Order of two Bloch levels at Z in a tetragonal lattice with space group P4/nbm

A particle in the infinite continuum has H = −∇² + V, with

V = −0.2 C₁ + 0.1 C₂
C₁ = cos z
C₂ = sin 2x cos y sin 2z − cos x sin 2y sin 2z

The coordinates are the phases bᵢ·r of the cell's reciprocal basis, so ∇² = ∂x² + ∂y² + 0.25∂z², with energies in units of ħ²b₁²/2m. Reciprocal vectors G = (h, j, l) have integer entries, and |G|² = h² + j² + 0.25l².

At Bloch vector k = (0, 0, 1/2), sector A is even under (x, y, z) → (−x, y + π, z), and odd under (−x + π, y, −z) and (−y, x + π, −z). Sector B is even under (−x, y + π, z), (−y, −x, z) and (x + π, y + π, −z). Bound their lowest levels, E_A and E_B, and Δ = E_B − E_A.

Bounds are rounded outwards (lower ones down, upper ones up). Percentages, and bounds on Δ for this V, come from the printed numbers.

Term by term V ≥ −(0.2×1 + 0.1×2) = −0.4, and subdividing the cell proves V ≥ v = −0.309.

Sector A has symmetrized waves of kinetic energy 0.0625, 0.5625, 1.5625, …, of which seven are needed.

function | kinetic energy t | mean square
f₁ = sin(z/2) | 0.0625 | 1/2
f₂ = sin(3z/2) | 0.5625 | 1/2
f₃ = sin(5z/2) | 1.5625 | 1/2
f₄ = sin 2x cos y cos(z/2) − cos x sin 2y cos(z/2) | 5.0625 | 1/4
f₅ = sin 2x cos y cos(3z/2) − cos x sin 2y cos(3z/2) | 5.5625 | 1/4
f₆ = sin 2x cos y cos(5z/2) − cos x sin 2y cos(5z/2) | 6.5625 | 1/4
f₇ = sin 2x cos y cos(7z/2) − cos x sin 2y cos(7z/2) | 8.0625 | 1/4

C₁f₁ = −(1/2) f₁ + (1/2) f₂
C₂f₁ = (1/2) f₅ − (1/2) f₆
Vf₁ = 0.1 f₁ − 0.1 f₂ + 0.05 f₅ − 0.05 f₆
C₁f₂ = (1/2) f₁ + (1/2) f₃
C₂f₂ = (1/2) f₄ − (1/2) f₇
Vf₂ = −0.1 f₁ − 0.1 f₃ + 0.05 f₄ − 0.05 f₇

So f₁ has energy θ = 0.0625 + 0.1 = 0.1625, and squared couplings (after normalization) w₂ = 0.1² = 0.01, w₅ = 0.05²/2 = 0.00125 and w₆ = 0.05²/2 = 0.00125. Orthogonal to f₁ and f₂, H ≥ t + v ≥ 1.5625 − 0.309 = 1.2535. So E = 0.1379 is a lower bound if the Schur complement of H − E on f₁ and f₂ is nonnegative. Each other function lowers that by at most the product of its couplings over t + v − E, which leaves 1/2 × [[a, b], [b, c]], with
a = 0.0246 − 0.00125/5.1156 − 0.00125/6.1156 ≥ 0.02415
c = 0.4246 − 0.01/1.1156 − 0.00125/4.6156 − 0.00125/7.6156 ≥ 0.4152
b = −0.1
As a > 0 and ac ≥ b², E_A ≥ 0.1379. From above, f₁ + u f₂ has energy (0.1625 − 0.2 u + 0.5625 u²)/(1 + u²), and u = 0.24 gives E_A ≤ 0.1389.

Sector B starts at t = 0.0625, 0.5625, 1.5625, …, of which seven are needed.

function | t | mean square
g₁ = cos(z/2) | 0.0625 | 1/2
g₂ = cos(3z/2) | 0.5625 | 1/2
g₃ = cos(5z/2) | 1.5625 | 1/2
g₄ = sin 2x cos y sin(z/2) − cos x sin 2y sin(z/2) | 5.0625 | 1/4
g₅ = sin 2x cos y sin(3z/2) − cos x sin 2y sin(3z/2) | 5.5625 | 1/4
g₆ = sin 2x cos y sin(5z/2) − cos x sin 2y sin(5z/2) | 6.5625 | 1/4
g₇ = sin 2x cos y sin(7z/2) − cos x sin 2y sin(7z/2) | 8.0625 | 1/4

C₁g₁ = (1/2) g₁ + (1/2) g₂
C₂g₁ = (1/2) g₅ + (1/2) g₆
Vg₁ = −0.1 g₁ − 0.1 g₂ + 0.05 g₅ + 0.05 g₆
C₁g₂ = (1/2) g₁ + (1/2) g₃
C₂g₂ = (1/2) g₄ + (1/2) g₇
Vg₂ = −0.1 g₁ − 0.1 g₃ + 0.05 g₄ + 0.05 g₇

Here θ = 0.0625 − 0.1 = −0.0375, and w₂ = 0.1² = 0.01, w₅ = 0.05²/2 = 0.00125 and w₆ = 0.05²/2 = 0.00125. Keeping g₁ and g₂, with E = −0.0544 below 1.5625 − 0.309:
a = 0.0169 − 0.00125/5.3079 − 0.00125/6.3079 ≥ 0.01646
c = 0.6169 − 0.01/1.3079 − 0.00125/4.8079 − 0.00125/7.8079 ≥ 0.60883
b = −0.1
As a > 0 and ac ≥ b², E_B ≥ −0.0544. From above, g₁ + u g₂ has energy (−0.0375 − 0.2 u + 0.5625 u²)/(1 + u²), and u = 0.16 gives E_B ≤ −0.0537.

So far −0.1933 ≤ Δ ≤ −0.1916, which already puts B lower. Now let P project on a sector's n functions of least kinetic energy, listed above or not. Ritz's upper bound ignores the rest. Schur's lower bound keeps the couplings to them, but lowers V to −0.309 among them. Aronszajn's lowers W = V + 0.309 ≥ 0 to WP(PWP)⁻¹PW, and also bounds the second level, which Temple's inequality needs.

sector | n | Ritz (upper) | Schur | Aronszajn | Temple | (upper − best lower)/splitting | time
A | 1 | 0.163 | 0.097 | 0.104 | 0.090 | 31% | 5 ms
A | 3 | 0.13852 | 0.13806 | 0.13806 | 0.13277 | 0.24% | 4 ms
A | 7 | 0.13852 | 0.13806 | 0.13806 | 0.13277 | 0.24% | 5 ms
A | 17 | 0.138103 | 0.138091 | 0.138091 | 0.137924 | 0.0062% | 5 ms
A | 38 | 0.13809229 | 0.13809227 | 0.13809227 | 0.13809185 | 1.0×10⁻⁵% | 9 ms
B | 1 | −0.037 | −0.069 | −0.066 | −0.072 | 15% | 3 ms
B | 3 | −0.05388 | −0.05433 | −0.05432 | −0.05791 | 0.23% | 3 ms
B | 7 | −0.05388 | −0.05433 | −0.05432 | −0.05790 | 0.23% | 2 ms
B | 17 | −0.0543024 | −0.0543076 | −0.0543075 | −0.0543660 | 0.0027% | 3 ms
B | 38 | −0.05430732 | −0.05430734 | −0.05430734 | −0.05430763 | 1.0×10⁻⁵% | 6 ms

Hence −0.19239963 ≤ Δ ≤ −0.19239959, and B is lower. Among all the levels at this k (uncertified), E_A is band 2 and E_B is band 1.

First-order perturbation theory gives Δ = −0.2. Second order gives 0.1625 − 0.01/0.5 − 0.00125/5.5 − 0.00125/6.5 ≈ 0.1421 for A, which is provably too high, by about 2.1% of |Δ|. For B it gives −0.0375 − 0.01/0.5 − 0.00125/5.5 − 0.00125/6.5 ≈ −0.0579, which is provably too low, by about 1.9% of |Δ|.

With λV in place of V, second order predicts Δ ≈ −0.2 λ.

λ | predicted | certified Δ
−1 | 0.200 | [0.192, 0.193]
0.25 | −0.0500 | [−0.0499, −0.0498]
0.5 | −0.100 | [−0.0991, −0.0990]
1 | −0.200 | [−0.193, −0.192]
2 | −0.400 | [−0.349, −0.348]
4 | −0.800 | [−0.556, −0.555]